LiHe⁴⁺ at a bond length of 2.5, lowest π state: finding a lower bound with a short, complete proof

An electron moves around two fixed nuclei on the z axis: A, of charge 3, at z = −1.25, and B, of charge 2, at z = 1.25. Its distances are a from A and b from B. E is the lowest level with angular momentum 1 about the z axis. In atomic units, without the constant Coulomb energy between A and B,
  H = −∇²/2 + V, with V = −3/a − 2/b.
A large variational calculation gives a computed E, which guides the searches but is not used in the proofs. The task is to prove a lower bound without a basis set, and to find an upper bound.

Use the prolate spheroidal coordinates λ = 2(a + b)/5 and μ = 2(a − b)/5, and let p = λ² − μ², so that λ ≥ 1, −1 ≤ μ ≤ 1 and V = 4μ/(5p) − 4λ/p. The lowest state is unique and has no nodes beyond those that its symmetry forces, so it is χ times a function of λ and μ, where χ = x + iy. As ∇²χ = 0, ∇²(χf) = χΔf, where Δf = ∇²f + 2∇χ·∇f/χ. Then
  |∇λ|² = 16(λ² − 1)/(25p), |∇μ|² = 16(1 − μ²)/(25p), ∇λ·∇μ = 0, Δλ = 64λ/(25p), Δμ = −64μ/(25p).

The local energy of φ = χ exp(−S) is
  W = Hφ/φ = V + ΔS/2 − |∇S|²/2.
For any state ψ of this form, integration by parts gives ⟨ψ|H − W|ψ⟩ = ∫|∇ψ − ψ∇φ/φ|²/2 ≥ 0, so E ≥ inf W (Barta's inequality). Here S must be finite inside the region. It may have cusps, but no kink across a surface, which would add a delta function to W. To be checked by hand, the proof must be short, so allow at most 25 terms in the numerator of W minus a constant, as one fraction in λ and μ. Limits are for ε → 0⁺. Proved bounds are rounded outwards, the window comes from the printed bounds, and its percentage is rounded up.

A beam search adds simple terms to S one at a time, within that limit, with constants sized from the variational calculation. At each step it keeps up to three forms of S, judged by their gap to the computed E and the length of the numerator, and in all it tries about 130. The steps below retrace the winning form, and show in hindsight that all but the last fall short of the final bound. Each new term is compared with others that are picked afterwards, from those that do clearly worse, or from the best few of those that are too long for the search.

Start with S = αλ + βμ, for which
  W = −8α²(λ² − 1)/(25p) − 8β²(1 − μ²)/(25p) + 4(8α − 25)λ/(25p) + 4(5 − 8β)μ/(25p).
A search over simple configurations finds a few that bound inf W from above.
  At λ = 1 + ε, μ = −1 (at A), εW tends to C₁ = 16α/25 + 16β/25 − 12/5, which must not be negative.
  At λ = 1.5, μ = 1 (on the axis, 0.63 from B), W is W₁ = −8α²/25 + 192α/125 − 128β/125 − 104/25.
So inf W ≤ W₁ + 8C₁/5 = −8α²/25 + 64α/25 − 8 = −72/25 − 8(α − 4)²/25. Whatever the coefficients, that is at most −2.88.

Some candidates for a term γf, with all the coefficients optimized (computed):
  f | terms in the numerator | best γ | inf W
  ln(2 + μ) | 11 | 4.0 | −2.09
  μ² | 7 | −0.55 | −1.98
  ln(λ² + μ²) | 19 | no gain (meaning under about 1% of what is left to gain)
  λμ² | 11 | −0.70 | −2.19
  1/(2 + μ) | 17 | −3.6 | −2.16
Another candidate within the limit, 1/(4 − μ), does better at this step. But the winning form has f = μ², for which Δf = 32(1 − 5μ²)/(25p), so that S = αλ + βμ + γμ² and
  W = 16γ(1 − μ²)/(25p) − 8α²(λ² − 1)/(25p) + 4(8α − 25)λ/(25p) + 4(5 − 8β)μ/(25p) − 64γμ²/(25p) − 8(1 − μ²)(β + 2γμ)²/(25p).
A search over simple configurations finds a few that bound inf W from above.
  At λ = 1.5, μ = −0.5 (1.3 from A), W is W₁ = −α²/5 − 3β²/25 + 6βγ/25 − 3γ²/25 + 24α/25 + 8β/25 − 2γ/25 − 16/5.
  At λ = 1.5, μ = 1 (on the axis, 0.63 from B), W is W₂ = −8α²/25 + 192α/125 − 128β/125 − 256γ/125 − 104/25.
So inf W ≤ 64W₁/69 + 5W₂/69 = −24α²/115 − 64β²/575 + 128βγ/575 − 64γ²/575 + 576α/575 + 128β/575 − 128γ/575 − 376/115 = −5624/2875 − 24(5α − 12)²/2875 − 64(β − γ − 1)²/575. Whatever the coefficients, that is at most −1.956.

Some candidates for a term δf, with all the coefficients optimized (computed):
  f | terms in the numerator | best δ | inf W
  λ² | 9 | no gain
  λμ² | 13 | no gain
  ln(2 + μ) | 13 | −1.4 | −1.944
  ln(0.5 + λ + μ) | 21 | −0.15 | −1.961
  μ³ | 9 | −0.12 | −1.931
The winning form has f = μ³, for which Δf = 96(μ − 3μ³)/(25p), so that S = αλ + βμ + γμ² + δμ³ and
  W = 16γ(1 − μ²)/(25p) − 8α²(λ² − 1)/(25p) + 4(8α − 25)λ/(25p) + 4(5 − 8β)μ/(25p) + 48δμ(1 − μ²)/(25p) − 64γμ²/(25p) − 96δμ³/(25p) − 8(1 − μ²)(β + 2γμ + 3δμ²)²/(25p).
A search over simple configurations finds a few that bound inf W from above.
  At λ = 1.5, μ = −0.5 (1.3 from A), W is W₁ = −α²/5 − 3β²/25 + 6βγ/25 − 9βδ/50 − 3γ²/25 + 9γδ/50 − 27δ²/400 + 24α/25 + 8β/25 − 2γ/25 − 3δ/25 − 16/5.
  At λ = 1.5, μ = 0.5 (1.3 from B), W is W₂ = −α²/5 − 3β²/25 − 6βγ/25 − 9βδ/50 − 3γ²/25 − 9γδ/50 − 27δ²/400 + 24α/25 − 8β/25 − 2γ/25 + 3δ/25 − 14/5.
  At λ = 2, μ = −1 (on the axis, 1.3 from A), W is W₃ = −8α²/25 + 64α/75 + 32β/75 − 64γ/75 + 32δ/25 − 44/15.
So inf W ≤ 23W₁/36 + 7W₂/36 + W₃/6 = −11α²/50 − β²/10 + 8βγ/75 − 3βδ/20 − γ²/10 + 2γδ/25 − 9δ²/160 + 212α/225 + 16β/75 − 47γ/225 + 4δ/25 − 277/90, which is concave. Whatever the coefficients, that is at most −1.923.

Some candidates for a term ηf, with all the coefficients optimized (computed):
  f | terms in the numerator | best η | inf W
  1/λ | 13 | 0.14 | −1.9155
  ln(5 + λ − μ) | 27 | −1.7 | −1.9252
  ln(3 + λ + μ) | 27 | −0.68 | −1.9252
  ln(1 + λ) | 16 | −0.62 | −1.9098
The winning form has f = ln(1 + λ), for which Δf = (64λ/(1 + λ) − 16(λ² − 1)/(1 + λ)²)/(25p), so that S = αλ + βμ + γμ² + δμ³ + η ln(1 + λ).
The optimum has α ≈ 2.44, β ≈ 0.910, γ ≈ −0.538, δ ≈ −0.119 and η ≈ −0.625. To leave room to round the coefficients, aim for E ≥ −1.9105. No short proof of that is found, so settle for E ≥ −1.912. The best bound proved along the way is E ≥ −1.9105, with S = 61λ/25 + 91μ/100 − 27μ²/50 − 3μ³/25 − 31 ln(1 + λ)/50, but its proof is not short enough to check by hand.

Round the coefficients to fractions one at a time, optimizing the rest again. Repeat with larger denominators, and keep the shortest proof found. With S = 2.4425λ + 0.91μ − 0.54μ² − 0.12μ³ − 0.625 ln(1 + λ),
  p(V + 1.912) = 1.912λ² − 4λ + 0.8μ − 1.912μ²
  pΔS/2 = 3.1264λ − 0.8λ/(1 + λ) + 0.2(λ² − 1)/(1 + λ)² − 0.3456 − 1.3952μ + 1.728μ² + 0.6912μ³
  p|∇S|²/2 = 0.32(2.4425 − 0.625/(1 + λ))²(λ² − 1) + 0.32(1 − μ²)(0.91 − 1.08μ − 0.36μ²)²
The variables separate, as p(W + 1.912) = F + G with
  F = −0.8736λ + 1.912λ² − 0.8λ/(1 + λ) + 0.2(λ² − 1)/(1 + λ)² − 0.32(2.4425 − 0.625/(1 + λ))²(λ² − 1)
  G = −0.3456 − 0.5952μ − 0.184μ² + 0.6912μ³ − 0.32(1 − μ²)(0.91 − 1.08μ − 0.36μ²)²
Numerically, F is lowest near λ = 1.41, at 0.6284, and G near μ = −1.00, at −0.6256. As p > 0, it is enough to prove F ≥ 0.627 and G ≥ −0.627.
Clearing the denominators of F,
  N = 500000(1 + λ)(F − 0.627) = 115029 − 158271λ + 53171λ² + 1471λ³
Put λ = 1 + w, with w ≥ 0. Then
  N = 11400 − 47516w + 57584w² + 1471w³
Rounding each coefficient down gives N ≥ 200Q, where
  Q = 55 − 240w + 285w² + 7w³
    Its terms come closest to cancelling near w = 0.43, so try simple squares, including some that are small there, and choose among them by linear programming:
    = 23(3 − 7w)²/4 + 13/4 + 3w/2 + 13w²/4 + 7w³
Clearing the denominators of G,
  M = 125000(0.627 + G) = 2051 + 4224μ − 10324μ² − 23328μ³ + 15264μ⁴ + 31104μ⁵ + 5184μ⁶
Put μ = 1 − 2v, with 0 ≤ v ≤ 1. Then
  M = 24175 − 322544v + 1600304v² − 3619584v³ + 3976704v⁴ − 1990656v⁵ + 331776v⁶
    = 690(1 − v)²(4 − 24v + 27v²)² + 394(1 − v)(10 − 59v + 63v²)²/3 + 1350v³(1 − v²)(5 − 7v)² + 100v²(1 + 6v⁴)(1 − v) + v(1 − v)⁴(100 + 470v + 66701v²) + 5/3 + 68v/3 + 88v²/3 + 25v³/3 + 24v⁴ + 40v⁵ + 49v⁷
In the final forms, every term is a product of squares and of factors that are nonnegative in the allowed ranges, so W ≥ −1.912 everywhere, and E ≥ −1.912.

For an upper bound, try ψ = χP exp(−S), with S = αλ and P a polynomial. With the parameters optimized (computed), a constant polynomial gives −1.79706. Add up to three more terms, one at a time, for as long as each closes at least 5% of the gap to the computed E and leaves the working short.
For the first of them, 10 candidates are tried. The best, and a few of those that do clearly worse, would give:
  λ²: −1.79738
  λ²μ²: −1.81305
  μ: −1.85579
  λμ: −1.84554
Keep μ.
The other nine are tried for the next term, and are listed in the same way:
  μ³: −1.85773
  μ⁴: −1.88907
  μ²: −1.89842
Keep μ².
The other eight are tried for the next term, and are listed in the same way:
  λμ²: −1.89842
  μ³: −1.90345
  λμ: −1.89842
  μ⁴: −1.89879
Keep μ³.

Take S = 11λ/5 and P = 12 − 11μ + 14μ² − 7μ³. By the variational principle E ≤ ⟨WP² + |∇P|²/2⟩/⟨P²⟩, where ⟨X⟩ is the mean of X with weight |χ|² exp(−2S). Here
  W = V + ΔS/2 − |∇S|²/2 = 4(242 − 185λ + 125μ − 242λ²)/(625p)
  P² = 144 − 264μ + 457μ² − 476μ³ + 350μ⁴ − 196μ⁵ + 49μ⁶
  |∇P|²/2 = 8(121 − 616μ + 1125μ² − 560μ³ − 805μ⁴ + 1176μ⁵ − 441μ⁶)/(25p)
The volume element times |χ|² is proportional to (1 − μ²)(λ² − 1)(λ² − μ²), with μ from −1 to 1 and λ from 1 to ∞. Every integrand is then a polynomial times exp(−kλ), and the integrals Aₙ of λⁿ exp(−kλ) obey Aₙ = A₀ + nAₙ₋₁/k.
With the exact means, ⟨P²⟩ ≈ 252.6557 and ⟨WP² + |∇P|²/2⟩ ≈ −480.9077, which proves E ≤ −1.90341.

Together, −1.912 ≤ E ≤ −1.90341, a window of 0.00859. The continuum for this symmetry starts at 0, so the state is bound, and the window is at most 0.46% of its binding energy.